Ising model on the layered tetragonal lattice, with J₁, J₂, J₃, J₄ and J₇

The infinite layered tetragonal lattice consists of the integer points (x, y, z), with metric R² = 2x² + 2y² + 3z². Each site has a spin σ = ±1, and H = Σ J σᵢσⱼ, counting each pair once, with couplings labelled by symmetry class.

class | R² | example | pairs per site
1 | 2 | (0,0,0) to (1,0,0) | 2
2 | 3 | (0,0,0) to (0,0,1) | 1
3 | 4 | (0,0,0) to (1,1,0) | 2
4 | 5 | (0,0,0) to (1,0,1) | 4
7 | 10 | (0,0,0) to (2,1,0) | 4

Bound the ground-state energy per site, E₀, for (J₁, J₂, J₃, J₄, J₇) = (3, 1, 1, −2, −1), (−4, 1, 2, 1, 2), (10, 8, 8, 5, 1), (4, 1, 2, 2, −1) and (−3, 1, 2, −1, 1).

With spatial averages C = ⟨σᵢσⱼ⟩, the energy per site is E = 2J₁C₁ + J₂C₂ + 2J₃C₃ + 4J₄C₄ + 4J₇C₇. An inequality that holds in every state of a small cluster can be averaged over all the cluster's symmetry images. That makes it a linear constraint on these moments in any configuration, periodic or not. Below, a, b, c, … are the values on a cluster's sites, in order, and brackets give the classes of their pairs. Each step adds a constraint that the last optimum violates, and minimizes E again. The steps were picked from a wider search, with the final certificate known.

For (3, 1, 1, −2, −1), E = 6C₁ + C₂ + 2C₃ − 8C₄ − 4C₇. Term by term, E ≥ −21 at the moments (C₁, C₂, C₃, C₄, C₇) = (−1, −1, −1, 1, 1).
On the triangle a (1,0,0), b (0,1,0), c (0,0,1) [ab in class 3; ac, bc in 4], ⟨(a+b−c)²⟩ = 3 + 2C₃ − 4C₄ ≥ 1, as the sum is odd, so L₁ = 1 + C₃ − 2C₄ ≥ 0. It was −2 at the last optimum; now linear programming gives E ≥ −17 at (−1, −1, 1, 1, 1).
On the triangle a (0,0,0), b (1,0,0), c (2,1,0) [ab in 1; bc in 3; ac in 7], (a+b−c)² ≥ 1 gives L₂ = 1 + C₁ − C₃ − C₇ ≥ 0. It was −2; now E ≥ −13 at (−1, −1, −1, 0, 1).
On (0,0,0), (1,0,0), (0,1,0) [ab, ac in 1; bc in 3], (a+b+c)² ≥ 1 gives L₃ = 1 + 2C₁ + C₃ ≥ 0. It was −2; now E ≥ −31/3 at (−1/3, −1, −1/3, 1/3, 1).
On (0,0,0), (2,1,0), (1,2,0) [bc in 3; ab, ac in 7], (b+c−a)² ≥ 1 gives L₄ = 1 + C₃ − 2C₇ ≥ 0. It was −4/3; now E ≥ −10 at (−1/2, −1, 0, 1/2, 1/2).
The certificate is E + 10 = 4L₁ + (7/2)L₂ + (5/4)L₃ + (1/4)L₄ + (1 + C₂), in which no term is negative. From above, a search of periodic cells suggests σ = −1 only where 2x + y + 2z ≡ 0, 1 mod 4 (4-site cell). Per cell 6 of 8, 4 of 4, 4 of 8, 4 of 16 and 4 of 16 pairs are antiparallel, which matches the optimum, so E₀ = −10.
Relative to the ordering energy (a uniformly random configuration’s energy minus this one’s), 10, the gap went 110%, 70%, 30%, 3.3%, 0, and dropping one constraint reopens it to 40% (L₁), 70% (L₂), 17% (L₃) or 3.3% (L₄). For general couplings the multipliers are −2J₄ on L₁, (J₁ − 2J₃ − 2J₄ − 2J₇)/2 on L₂, (3J₁ + 2J₃ + 2J₄ + 2J₇)/4 on L₃, (2J₃ + 2J₄ − J₁ − 6J₇)/4 on L₄ and J₂ on (1 + C₂). Varying J₄ alone, the proof holds for −5/2 ≤ J₄ ≤ 0. Below −5/2 the structure is beaten by σ = −1 only where x + y + z ≡ 0 mod 2 (2-site cell), with moments (−1, −1, 1, 1, −1).

For (−4, 1, 2, 1, 2), E = −8C₁ + C₂ + 4C₃ + 4C₄ + 8C₇. With L₁ to L₄, E ≥ −25 at (1, −1, −1, −1, −1).
On the sites of L₃, (b+c−a)² ≥ 1 gives L₅ = 1 − 2C₁ + C₃ ≥ 0. It was −2; now E ≥ −17 at (1, −1, 1, −1, −1).
On the sites of L₂, (a−b+c)² ≥ 1 gives L₆ = 1 − C₁ − C₃ + C₇ ≥ 0. It was −2, but (1/3, −1, −1/3, −1, −1) still reaches −17.
On the sites of L₄, (a+b+c)² ≥ 1 gives L₇ = 1 + C₃ + 2C₇ ≥ 0. It was −4/3; now E ≥ −13 at (1/2, −1, 0, −1, −1/2).
On the sites of L₁, (a+b+c)² ≥ 1 gives L₈ = 1 + C₃ + 2C₄ ≥ 0. It was −1; now E ≥ −11 at (1/2, −1, 0, −1/2, −1/2).
The certificate is E + 11 = (5/2)L₅ + 3L₆ + (5/2)L₇ + 2L₈ + (1 + C₂). Take σ = −1 only where y + 2z ≡ 0, 1 mod 4 (4-site cell). Per cell 2 of 8, 4 of 4, 4 of 8, 12 of 16 and 12 of 16 pairs are antiparallel, which matches the optimum, so E₀ = −11.
Relative to the ordering energy, 11, the gap went 127%, 55%, 55%, 18%, 0, and dropping one constraint reopens it to 30% (L₅), 55% (L₆), 30% (L₇) or 18% (L₈). The simpler choice of σ = −1 only where y + z ≡ 0 mod 2 (2-site cell) has moments (0, −1, −1, 0, 0), so the certificate's nonzero term is L₆ = 2, and it lies 3·2 = 6 above the lower bound.

For (10, 8, 8, 5, 1), E = 20C₁ + 8C₂ + 16C₃ + 20C₄ + 4C₇. With L₁ to L₈, E ≥ −36 at (−1, −1, 1, −1, −1).
On (0,0,0), (1,0,0), (0,0,1) [ab in 1; ac in 2; bc in 4], (a+b+c)² ≥ 1 gives L₉ = 1 + C₁ + C₂ + C₄ ≥ 0. It was −2; now E ≥ −24 at (0, −1, −1, 0, 0).
The certificate is E + 24 = 7L₃ + 2L₇ + 7L₈ + 6L₉ + 2(1 + C₂). Take σ = −1 only where y + z ≡ 0 mod 2 (2-site cell). Per cell 2 of 4, 2 of 2, 4 of 4, 4 of 8 and 4 of 8 pairs are antiparallel, which matches the optimum, so E₀ = −24.
Relative to the ordering energy, 24, the gap went 50%, 0, and dropping one constraint reopens it to 50% (L₃), 17% (L₇), 50% (L₈) or 50% (L₉). As C₁ = (1/4)L₃ − (1/4)L₈ + (1/2)L₉ − (1/2)(1 + C₂), any configuration within ε of E₀ has −(1/4)ε ≤ C₁ ≤ (1/12)ε.

For (4, 1, 2, 2, −1), E = 8C₁ + C₂ + 4C₃ + 8C₄ − 4C₇. With L₁ to L₉, E ≥ −10 at (−1/2, 0, 0, −1/2, 1/2).
On a (0,−1,0), b (0,0,0), c (1,0,0), d (2,0,0), e (0,1,0), f (1,1,0), g (1,0,1) [ab, bc, be, cd, cf, ef in 1; cg in 2; ac, bf, ce, df in 3; bg, dg, fg in 4; ag, eg in a further class 5, with R² = 7; ae, bd in a further class 6, with R² = 8; ad, af, de in 7], ⟨(b+2c+d+e+2f+g−a)²⟩ = 13 + 20C₁ + 4C₂ + 8C₃ + 8C₄ − 4C₇ ≥ 1, so L₁₀ = 3 + 5C₁ + C₂ + 2C₃ + 2C₄ − C₇ ≥ 0. It was −1; now E ≥ −9 at (−1/2, 1, 0, −1/2, 1/2).
The certificate is E + 9 = (7/4)L₂ + (1/2)L₄ + (11/4)L₈ + (5/4)L₁₀ + (1/4)(1 − C₂). Take σ = −1 only where 2x + y ≡ 0, 1 mod 4 (4-site cell). Per cell 6 of 8, 0 of 4, 4 of 8, 12 of 16 and 4 of 16 pairs are antiparallel, which matches the optimum, so E₀ = −9.
Relative to the ordering energy, 9, the gap went 11%, 0, and dropping one constraint reopens it to 31% (L₂), 7.4% (L₄), 27% (L₈) or 11% (L₁₀). For general couplings the multipliers are (J₁ − 10J₃ + 10J₄ − 10J₇)/8 on L₂, (2J₃ − J₁ − 2J₄ − 6J₇)/4 on L₄, (18J₄ − 3J₁ − 2J₃ − 2J₇)/8 on L₈, (3J₁ + 2J₃ − 2J₄ + 2J₇)/8 on L₁₀ and (3J₁ − 8J₂ + 2J₃ − 2J₄ + 2J₇)/8 on (1 − C₂). Varying J₇ alone, the proof holds for −2 ≤ J₇ ≤ −2/3. Above −2/3 the structure is beaten by σ = −1 only where x + y ≡ 0 mod 2 (2-site cell), with moments (−1, 1, 1, −1, −1).

For (−3, 1, 2, −1, 1), E = −6C₁ + C₂ + 4C₃ − 4C₄ + 4C₇. With L₁ to L₁₀, E ≥ −8 at (1/2, −1, 0, 1/2, −1/2).
On the sites of L₉, (a−b+c)² ≥ 1 gives L₁₁ = 1 − C₁ + C₂ − C₄ ≥ 0. It was −1; now E ≥ −7 at (1/2, 0, 0, 1/2, −1/2).
On the sites of L₁₀, ⟨(a+b−c+d−e+2f−2g)²⟩ = 13 − 12C₁ + 4C₂ + 8C₃ − 16C₄ + 4C₇ ≥ 1, so L₁₂ = 3 − 3C₁ + C₂ + 2C₃ − 4C₄ + C₇ ≥ 0. It was −1; now E ≥ −6 at (1/2, −1/3, 0, 1/6, −1/2).
The certificate is E + 6 = (5/4)L₅ + (1/2)L₆ + (5/4)L₇ + L₁₂. Take σ = −1 only where y ≡ 0, 1 mod 4 (4-site cell). Per cell 2 of 8, 0 of 4, 4 of 8, 4 of 16 and 12 of 16 pairs are antiparallel, and the moments are (1/2, 1, 0, 1/2, −1/2), so E₀ = −6.
Relative to the ordering energy, 6, the gap went 33%, 17%, 0, and dropping one constraint reopens it to 31% (L₅), 17% (L₆), 33% (L₇) or 17% (L₁₂). The simpler choice of σ = −1 only where y + z ≡ 0 mod 2 (2-site cell) has moments (0, −1, −1, 0, 0), so the certificate's nonzero term is L₆ = 2, and it lies (1/2)·2 = 1 above the lower bound.

The searches whose results were kept took 0.03 s, with candidate clusters and inequalities already listed.